Binary alloy on the three-layer fcc(111) film, with V₁, V₁′, V₁″, ε_A and ε_B

The infinite three-layer fcc(111) film consists of the integer points (x, y, z) with x − y ≡ z mod 3 and z = 0, 2 (type A) or 1 (type B), with metric R² = x² + xy + y² + 2z². Each site has an occupation n = 0 or 1, and H = Σ V nᵢnⱼ, counting each pair once, with couplings labelled by symmetry class. A solute atom also costs ε_A on type A and ε_B on type B. A solute atom has n = 1, and a host atom n = 0.

class | R² | example | pairs per site
1 | 3 | (0,0,0) to (1,1,0), A–A | 2
1′ | 3 | (0,0,0) to (1,0,1), A–B | 2
1″ | 3 | (1,0,1) to (0,2,1), B–B | 1

Bound the least energy per site E₀ at each concentration θ from 0 to 1, for (V₁, V₁′, V₁″, ε_A, ε_B) = (20, −13, 16, 17, 0), (12, −8, 4, 0, 11), (4, 4, 1, 0, 0), (12, −4, 2, 3, 0) and (12, −7, 4, 5, 0).

With spatial averages θ = ⟨n⟩ and P = ⟨nᵢnⱼ⟩, the energy per site is E = 2V₁P₁ + 2V₁′P₁′ + V₁″P₁″ + (2/3)ε_A θ_A + (1/3)ε_B θ_B. An inequality that holds in every state of a small cluster can be averaged over all the cluster's symmetry images. That makes it a linear constraint on these moments in any configuration, periodic or not. Below, a, b, c, … are the values on a cluster's sites, in order, and brackets give the classes of their pairs. Coexisting domains of two structures attain the chord between their points (θ, E). Kanamori's method proves a chord to be E₀ by writing E minus the chord as a sum of nonnegative terms. Overall θ = (2θ_A + θ_B)/3.

For (20, −13, 16, 17, 0), E = (34/3)θ_A + 40P₁ − 26P₁′ + 16P₁″. A search of periodic cells suggests these structures, with moments (θ_A, θ_B, P₁, P₁′, P₁″):
I: the pure host; (0, 0, 0, 0, 0); θ = 0, E = 0
II: solute atoms only where 4x − y ≡ 0, 1, 4, 5 mod 15 (15-site cell); (1/5, 2/5, 0, 2/15, 1/15); θ = 4/15, E = −2/15
III: solute atoms only where x + y ≡ 0 mod 3 (9-site cell); (1/3, 1/3, 0, 1/9, 0); θ = 1/3, E = 8/9
IV: solute atoms only where 3x + z ≡ 0, 1, 2, 7 mod 9 (9-site cell); (1/3, 2/3, 0, 2/9, 1/3); θ = 4/9, E = 10/3
V: host atoms only where 4x − y ≡ 0, 1, 2, 5, 12 mod 15 (15-site cell); (3/5, 4/5, 4/15, 8/15, 3/5); θ = 2/3, E = 66/5
VI: host atoms only where 3x + z ≡ 0, 2 mod 9 (9-site cell); (2/3, 1, 1/3, 2/3, 1); θ = 7/9, E = 176/9
VII: the pure solute; (1, 1, 1, 1, 1); θ = 1, E = 124/3

On the equilateral triangle a (0,0,0), b (0,−1,1), c (1,0,1) [types ABB; ab, ac in class 1′; bc in 1″], the integer N = b+c−a has ⟨N⟩ = −θ_A + 2θ_B and ⟨N²⟩ = θ_A + 2θ_B − 4P₁′ + 2P₁″, so N(N−1) ≥ 0 gives L₁ = θ_A − 2P₁′ + P₁″ ≥ 0.
On the regular tetrahedron a (2,−1,0), b (0,0,0), c (1,1,0), d (1,0,1) [types AAAB; ab, ac, bc in 1; ad, bd, cd in 1′], N = a+b+c−d has ⟨N⟩ = 3θ_A − θ_B and ⟨N²⟩ = 3θ_A + θ_B + 6P₁ − 6P₁′, so N(N−1) ≥ 0 gives L₂ = θ_B + 3P₁ − 3P₁′ ≥ 0.
On the regular tetrahedron a (0,0,0), b (0,−1,1), c (1,0,1), d (−1,1,1) [types ABBB; ab, ac, ad in 1′; bc, bd, cd in 1″], N = b+c+d−a has ⟨N⟩ = −θ_A + 3θ_B and ⟨N²⟩ = θ_A + 3θ_B − 6P₁′ + 6P₁″, so N(N−1) ≥ 0 gives L₃ = θ_A − 3P₁′ + 3P₁″ ≥ 0.
Chord I–II is exact, as E + (1/2)θ = (19/2)L₁ + (1/6)L₂ + (13/6)L₃ + (79/2)P₁ ≥ 0.
On (1,0,1), (2,1,1), (0,2,1) [types BBB; all pairs in class 1″], (a+b+c−1)(a+b+c−2) ≥ 0 gives L₄ = 1 − 3θ_B + 3P₁″ ≥ 0.
Chord II–III is exact, as E − ((46/3)θ − 38/9) = (68/9)L₂ + (10/9)L₃ + (38/9)L₄ + (52/3)P₁ ≥ 0.
On (2,−1,0), (0,0,0), (1,1,0) [types AAA; all pairs in class 1], (a+b+c−1)(a+b+c−2) ≥ 0 gives L₅ = 1 − 3θ_A + 3P₁ ≥ 0.
Chord III–IV is exact, as E − (22θ − 58/9) = (26/3)L₂ + (16/3)L₄ + (10/9)L₅ + (32/3)P₁ ≥ 0.
On (1,0,1), (0,2,1) [types BB; in class 1″], L₆ = ⟨(1−a)(1−b)⟩ = 1 − 2θ_B + P₁″ ≥ 0.
On the sites of L₃, N = b+c+d−a has ⟨N⟩ = −θ_A + 3θ_B and ⟨N²⟩ = θ_A + 3θ_B − 6P₁′ + 6P₁″, so (N−1)(N−2) ≥ 0 gives L₇ = 1 + 2θ_A − 3θ_B − 3P₁′ + 3P₁″ ≥ 0.
Chord IV–V is exact, as E − ((222/5)θ − 82/5) = (22/5)L₂ + (134/15)L₅ + (16/5)L₆ + (64/15)L₇ ≥ 0.
On (0,0,0), (1,1,0), (1,0,1) [types AAB; ab in 1; ac, bc in 1′], (a+b−c)(a+b−c−1) ≥ 0 gives L₈ = θ_B + P₁ − 2P₁′ ≥ 0.
Chord V–VI is exact, as E − ((286/5)θ − 374/15) = (2/15)L₂ + (134/15)L₅ + 16L₆ + (64/5)L₈ ≥ 0.
On (0,0,0), (1,1,0) [types AA; in class 1], L₉ = ⟨(1−a)(1−b)⟩ = 1 − 2θ_A + P₁ ≥ 0.
Chord VI–VII is exact, as E − (98θ − 170/3) = 16L₆ + 13L₈ + 27L₉ + (41/3)(1 − θ_B) ≥ 0.

The formation energies E − (124/3)θ are −502/45 (II), −116/9 (III), −406/27 (IV), −646/45 (V) and −340/27 (VI). A linear program at fixed θ also bounds E₀, starting from the range that the one-site moments leave each term alone (Fréchet's inequalities). The table gives its bound at the θ of II, III, IV, V and VI as larger clusters are admitted, and the worst gap there, relative to the 346/45 by which V beats a random arrangement with the same θ, which has E = 188/9.

θ | 4/15 | 1/3 | 4/9 | 2/3 | 7/9 | gap
each term alone (Fréchet) | −176/45 | −44/9 | −176/27 | 26/3 | 176/9 | 128%
plus L on ≤ 3 sites | −4/9 | −5/9 | 4/9 | 356/27 | 176/9 | 38%
plus L on ≤ 4 sites | −2/15 | 8/9 | 10/3 | 66/5 | 176/9 | 0

For (12, −8, 4, 0, 11), E = (11/3)θ_B + 24P₁ − 16P₁′ + 4P₁″. The candidates are:
I: θ = 0, E = 0
III: θ = 1/3, E = −5/9
IV: θ = 4/9, E = 2/9
V: θ = 2/3, E = 16/5
VI: θ = 7/9, E = 5
VII: θ = 1, E = 47/3

Chord I–III is exact, as E + (5/3)θ = (38/9)L₂ + (10/9)L₃ + (34/3)P₁ + (2/3)P₁″ ≥ 0.
Chord III–IV is exact, as E − (7θ − 26/9) = (16/3)L₂ + (4/3)L₄ + (14/9)L₅ + (10/3)P₁ ≥ 0.
Chord IV–V is exact, as E − ((67/5)θ − 86/15) = (22/5)L₂ + (18/5)L₅ + (6/5)L₆ + (14/15)L₇ ≥ 0.
Chord V–VI is exact, as E − ((81/5)θ − 38/5) = (52/15)L₂ + (18/5)L₅ + 4L₆ + (14/5)L₈ ≥ 0.
Chord VI–VII is exact, as E − (48θ − 97/3) = 4L₆ + 8L₈ + 16L₉ + (37/3)(1 − θ_B) ≥ 0.
The formation energies E − (47/3)θ are −52/9 (III), −182/27 (IV), −326/45 (V) and −194/27 (VI).

For (4, 4, 1, 0, 0), E = 8P₁ + 8P₁′ + P₁″. The candidates are:
I: θ = 0, E = 0
VIII: solute atoms only at (0,0,0), (0,2,1), (2,0,2), with periods (2,2,0), (−2,4,0) (12-site cell); (1/4, 1/4, 0, 0, 0); θ = 1/4, E = 0
IX: solute atoms only where 4x − y ≡ 0, 5, 7, 13 mod 15 (15-site cell); (1/5, 2/5, 0, 0, 2/15); θ = 4/15, E = 2/15
X: solute atoms only where 4x − y ≡ 0, 5, 7, 10, 13 mod 15 (15-site cell); (1/5, 3/5, 0, 1/15, 4/15); θ = 1/3, E = 4/5
IV: θ = 4/9, E = 19/9
XI: host atoms only where 4x − y ≡ 0, 2, 3, 5, 8, 10, 12 mod 15 (15-site cell); (2/5, 4/5, 1/15, 4/15, 3/5); θ = 8/15, E = 49/15
XII: host atoms only where 3x + z ≡ 0, 2, 3, 8 mod 9 (9-site cell); (1/3, 1, 0, 1/3, 1); θ = 5/9, E = 11/3
VI: θ = 7/9, E = 9
VII: θ = 1, E = 17

Chord I–VIII is exact, as E = 8P₁ + 8P₁′ + P₁″ ≥ 0.
On the sites of L₂, N = a+b+c+d has ⟨N⟩ = 3θ_A + θ_B and ⟨N²⟩ = 3θ_A + θ_B + 6P₁ + 6P₁′, so (N−1)(N−2) ≥ 0 gives L₁₀ = 1 − 3θ_A − θ_B + 3P₁ + 3P₁′ ≥ 0.
On the sites of L₃, N = a+b+c+d has ⟨N⟩ = θ_A + 3θ_B and ⟨N²⟩ = θ_A + 3θ_B + 6P₁′ + 6P₁″, so (N−1)(N−2) ≥ 0 gives L₁₁ = 1 − θ_A − 3θ_B + 3P₁′ + 3P₁″ ≥ 0.
Chord VIII–IX is exact, as E − (8θ − 2) = (5/3)L₁₀ + (1/3)L₁₁ + 3P₁ + 2P₁′ ≥ 0.
On the rhombus a (0,0,0), b (1,0,1), c (−1,1,1), d (0,1,2) [types ABBA; ab, ac, bd, cd in 1′; bc in 1″; ad in a further class 3″, with R² = 9], N = a+b+c+d has ⟨N⟩ = 2θ_A + 2θ_B and ⟨N²⟩ = 2θ_A + 2θ_B + 8P₁′ + 2P₁″ + 2P₃″, so (N−1)(N−2) ≥ 0 gives 1 − 2θ_A − 2θ_B + 4P₁′ + P₁″ + P₃″ ≥ 0. On the tetrahedron a (0,0,0), b (1,1,0), c (−1,2,0), d (0,1,2) [types AAAA; ab, ac, bc in 1; ad, bd, cd in 3″], N = a+b+c−d has ⟨N⟩ = 2θ_A and ⟨N²⟩ = 4θ_A + 6P₁ − 6P₃″, so N(N−1) ≥ 0 gives θ_A + 3P₁ − 3P₃″ ≥ 0. Adding these two with weights 3 and 1 cancels P₃″ and leaves L₁₂ = 3 − 5θ_A − 6θ_B + 3P₁ + 12P₁′ + 3P₁″ ≥ 0.
Chord IX–X is exact, as E − (10θ − 38/15) = (29/15)L₁₀ + (1/5)L₁₁ + (2/15)L₁₂ + (9/5)P₁ ≥ 0.
On the sites of L₃, N = a+b+c+d has ⟨N⟩ = θ_A + 3θ_B and ⟨N²⟩ = θ_A + 3θ_B + 6P₁′ + 6P₁″, so (N−2)(N−3) ≥ 0 gives L₁₃ = 3 − 2θ_A − 6θ_B + 3P₁′ + 3P₁″ ≥ 0.
Chord X–IV is exact, as E − ((59/5)θ − 47/15) = (1/5)L₄ + (38/15)L₁₀ + (2/15)L₁₃ + (2/5)P₁ ≥ 0.
Chord IV–XI is exact, as E − (13θ − 11/3) = (1/3)L₅ + (7/3)L₁₀ + (1/3)L₁₃ ≥ 0.
On the sites of L₂, N = a+b+c+d has ⟨N⟩ = 3θ_A + θ_B and ⟨N²⟩ = 3θ_A + θ_B + 6P₁ + 6P₁′, so (N−2)(N−3) ≥ 0 gives L₁₄ = 3 − 6θ_A − 2θ_B + 3P₁ + 3P₁′ ≥ 0.
Chord XI–XII is exact, as E − (18θ − 19/3) = L₆ + (4/3)L₁₀ + (4/3)L₁₄ ≥ 0.
Chord XII–VI is exact, as E − (24θ − 29/3) = L₆ + (8/3)L₁₄ + (2/3)(1 − θ_B) ≥ 0.
On (0,0,0), (1,0,1) [types AB; in class 1′], L₁₅ = ⟨(1−a)(1−b)⟩ = 1 − θ_A − θ_B + P₁′ ≥ 0.
Chord VI–VII is exact, as E − (36θ − 19) = L₆ + 8L₉ + 8L₁₅ + 2(1 − θ_B) ≥ 0.
The formation energies E − 17θ are −17/4 (VIII), −22/5 (IX), −73/15 (X), −49/9 (IV), −29/5 (XI), −52/9 (XII) and −38/9 (VI). At θ = 5/9 the linear program's bound, with Fréchet's inequalities always kept, drops from 11/3 to 32/9 without L₁₄. No other single L matters there.

For (12, −4, 2, 3, 0), E = 2θ_A + 24P₁ − 8P₁′ + 2P₁″. The candidates are:
I: θ = 0, E = 0
II: θ = 4/15, E = −8/15
XIII: solute atoms only where 4x − y ≡ 0, 1, 4, 5, 10 mod 15 (15-site cell); (1/5, 3/5, 0, 1/5, 1/3); θ = 1/3, E = −8/15
XIV: solute atoms only at (0,0,0), (1,0,1), (2,1,1), (1,3,1), (2,0,2), with periods (2,2,0), (−2,4,0) (12-site cell); (1/4, 3/4, 0, 1/4, 1/2); θ = 5/12, E = −1/2
IV: θ = 4/9, E = −4/9
XII: θ = 5/9, E = 0
VI: θ = 7/9, E = 6
VII: θ = 1, E = 20

On the rhombus a (0,0,0), b (1,0,1), c (−1,1,1), d (0,1,2) [types ABBA; ab, ac, bd, cd in 1′; bc in 1″; ad in 3″], N = a−b−c+d has ⟨N⟩ = 2θ_A − 2θ_B and ⟨N²⟩ = 2θ_A + 2θ_B − 8P₁′ + 2P₁″ + 2P₃″, so N(N+1) ≥ 0 gives 2θ_A − 4P₁′ + P₁″ + P₃″ ≥ 0. On the tetrahedron a (0,0,0), b (1,1,0), c (−1,2,0), d (0,1,2) [types AAAA; ab, ac, bc in 1; ad, bd, cd in 3″], N = a+b+c−d has ⟨N⟩ = 2θ_A and ⟨N²⟩ = 4θ_A + 6P₁ − 6P₃″, so N(N−1) ≥ 0 gives θ_A + 3P₁ − 3P₃″ ≥ 0. Adding these two with weights 3 and 1 cancels P₃″ and leaves L₁₆ = 7θ_A + 3P₁ − 12P₁′ + 3P₁″ ≥ 0.
Chord I–II is exact, as E + 2θ = L₁ + (2/3)L₂ + (1/3)L₁₆ + 21P₁ ≥ 0.
Chord II–XIII is exact, as E + 8/15 = (8/5)L₂ + (8/15)L₇ + (2/15)L₁₆ + (94/5)P₁ ≥ 0.
On the sites of L₁₅, L₁₇ = ⟨a(1−b)⟩ = θ_A − P₁′ ≥ 0.
Chord XIII–XIV is exact, as E − ((2/5)θ − 2/3) = (28/15)L₂ + (2/3)L₇ + (2/5)L₁₇ + (92/5)P₁ ≥ 0.
Chord XIV–IV is exact, as E − (2θ − 4/3) = (7/3)L₂ + L₆ + (1/3)L₇ + 17P₁ ≥ 0.
Chord IV–XII is exact, as E − (4θ − 20/9) = (8/3)L₂ + (2/9)L₅ + 2L₆ + (46/3)P₁ ≥ 0.
Chord XII–VI is exact, as E − (27θ − 15) = 8L₅ + 2L₆ + 8L₁₇ + 5(1 − θ_B) ≥ 0.
Chord VI–VII is exact, as E − (63θ − 43) = 2L₆ + 4L₈ + 20L₉ + 21(1 − θ_B) ≥ 0.
The formation energies E − 20θ are −88/15 (II), −36/5 (XIII), −53/6 (XIV), −28/3 (IV), −100/9 (XII) and −86/9 (VI).

For (12, −7, 4, 5, 0), E = (10/3)θ_A + 24P₁ − 14P₁′ + 4P₁″. The candidates are:
I: θ = 0, E = 0
II: θ = 4/15, E = −14/15
IV: θ = 4/9, E = −2/3
XII: θ = 5/9, E = 4/9
VI: θ = 7/9, E = 44/9
VII: θ = 1, E = 52/3

Chord I–II is exact, as E + (7/2)θ = (11/4)L₁ + (7/6)L₂ + (5/12)L₁₆ + (77/4)P₁ ≥ 0.
Chord II–IV is exact, as E − ((3/2)θ − 4/3) = (7/2)L₂ + (1/6)L₄ + (7/6)L₇ + (27/2)P₁ ≥ 0.
Chord IV–XII is exact, as E − (10θ − 46/9) = (14/3)L₂ + (10/9)L₅ + 4L₆ + (20/3)P₁ ≥ 0.
Chord XII–VI is exact, as E − (20θ − 32/3) = (4/3)L₂ + (20/3)L₅ + 4L₆ + 10L₁₇ ≥ 0.
Chord VI–VII is exact, as E − (56θ − 116/3) = 4L₆ + 7L₈ + 17L₉ + (53/3)(1 − θ_B) ≥ 0.
The formation energies E − (52/3)θ are −50/9 (II), −226/27 (IV), −248/27 (XII) and −232/27 (VI).

The searches whose results were kept took 0.6 s.